A Delsarte–Yudin test of the 2-element subsets of 7 objects with all antipodes as a ground state of 1/(r² + 1)² on S⁵

N = 42 classical particles lie on the unit sphere in ℝ⁶, and r is the chord between two. The energy E sums 1/(r² + 1)² over all 861 pairs, and E₀ is its minimum. The candidate is the vectors in ℝ⁷ with 2 entries 5 and 5 entries −2, normalized, in the hyperplane of zero sum, together with their negatives.

Bounds are rounded outwards (lower ones down, upper ones up). Unlike other decimals, differences from a bound (also as percentages) use its printed value, and shares of the slack are rounded so that they add up.

Each has squared length 70. Moving j of the positive entries, in C(2, j) C(5, j) ways, lowers the dot product by 49j, so the inner product of the unit vectors is 1 − (7/10)j. The negatives repeat each count with the opposite sign.

With t = x·y = 1 − r²/2, a pair has f(t) = 1/(3 − 2t)². The zonal polynomials of S⁵ are P₁ = t, P₂ = (6t² − 1)/5, P₃ = (8t³ − 3t)/5, P₄ = (80t⁴ − 48t² + 3)/35, P₅ = (24t⁵ − 20t³ + 3t)/7, … Decimals are calculated from unrounded values, and then rounded.
t | partners n | f | P₂ | P₃ | P₄ | P₅
−1 | 1 | 1/25 | 1 | −1 | 1 | −1
−2/5 | 10 | 25/361 | −1/125 | 86/625 | −47/625 | −74/3125
−3/10 | 10 | 25/324 | −23/250 | 171/1250 | −12/625 | −747/12500
3/10 | 10 | 25/144 | −23/250 | −171/1250 | −12/625 | 747/12500
2/5 | 10 | 25/121 | −1/125 | −86/625 | −47/625 | 74/3125
So E/N = ½ Σ n f = 2.653176. The candidate's structure factors S_k = 1 + Σ n P_k are S₁ = 0, S₂ = 0, S₃ = 0, S₄ = 14/125, S₅ = 0, so it's a 3-design. Any configuration's S_k are sums of squares, and for h = Σ c_k P_k,
2E/N = 42c₀ − h(1) + Σ n (f − h) + Σ_(k≥1) c_k S_k.
A bound needs h ≤ f and c₁, c₂, … ≥ 0.

In an ideal 4-design, the 41 partners would have Σt = −1, Σt² = 6, Σt³ = −1, Σt⁴ = 13/8. Radau quadrature puts them at −1 and the roots of 8t² − 1, that is at −1, −0.3536, 0.3536, with weights 1, 20, 20. Let h touch f nearby. The divided differences of f at −1, −5/14, −5/14, 5/14, 5/14 are
order 0: 1/25, 49/676, 49/676, 49/256, 49/256
order 1: 427/8450, 343/4394, 7203/43264, 343/1024
order 2: 2352/54925, 69629/562432, 40817/173056
order 3: 0.05966787, 0.1568843
order 4: 0.07163316
Newton's products expand as
t + 1 = 1 + P₁
(t + 1)(t + 5/14) = 11/21 + (19/14) P₁ + (5/6) P₂
(t + 1)(t + 5/14)² = 81/196 + (477/392) P₁ + (10/7) P₂ + (5/8) P₃
(t + 1)(t + 5/14)²(t − 5/14) = 303/5488 + (1843/5488) P₁ + (271/392) P₂ + (95/112) P₃ + (7/16) P₄
So h = 0.1415768 + 0.2053103 P₁ + 0.1704467 P₂ + 0.09805269 P₃ + 0.03133951 P₄. The slack f − h = (2401/56243200)(t + 1)(t + 5/14)²(t − 5/14)²(3037 − 1678t)/(3/2 − t)² is nonnegative on [−1, 1). Hence E₀/N ≥ (42c₀ − h(1))/2 ≈ (42 × 0.1415768 − 0.646726)/2, and
2.64974 ≤ E₀/N ≤ 2.65318.

These bounds differ by 0.00344, which is 1.0% of the 0.338 saved over random positions. Of the slack, 4.0% comes from t = −2/5, 6.7% from t = −3/10, 20.1% from t = 3/10, 18.0% from t = 2/5 and 51.2% from S₄. The best of 100 numerical descents has the candidate's energy, to 0.01% of the gap, so its optimality is left open here.

Lower degrees give 2.20 (degree 1, contacts at −0.024), 2.45 (degree 2, contacts at −1, 0.125) and 2.629 (degree 3, contacts at −0.456, 0.313).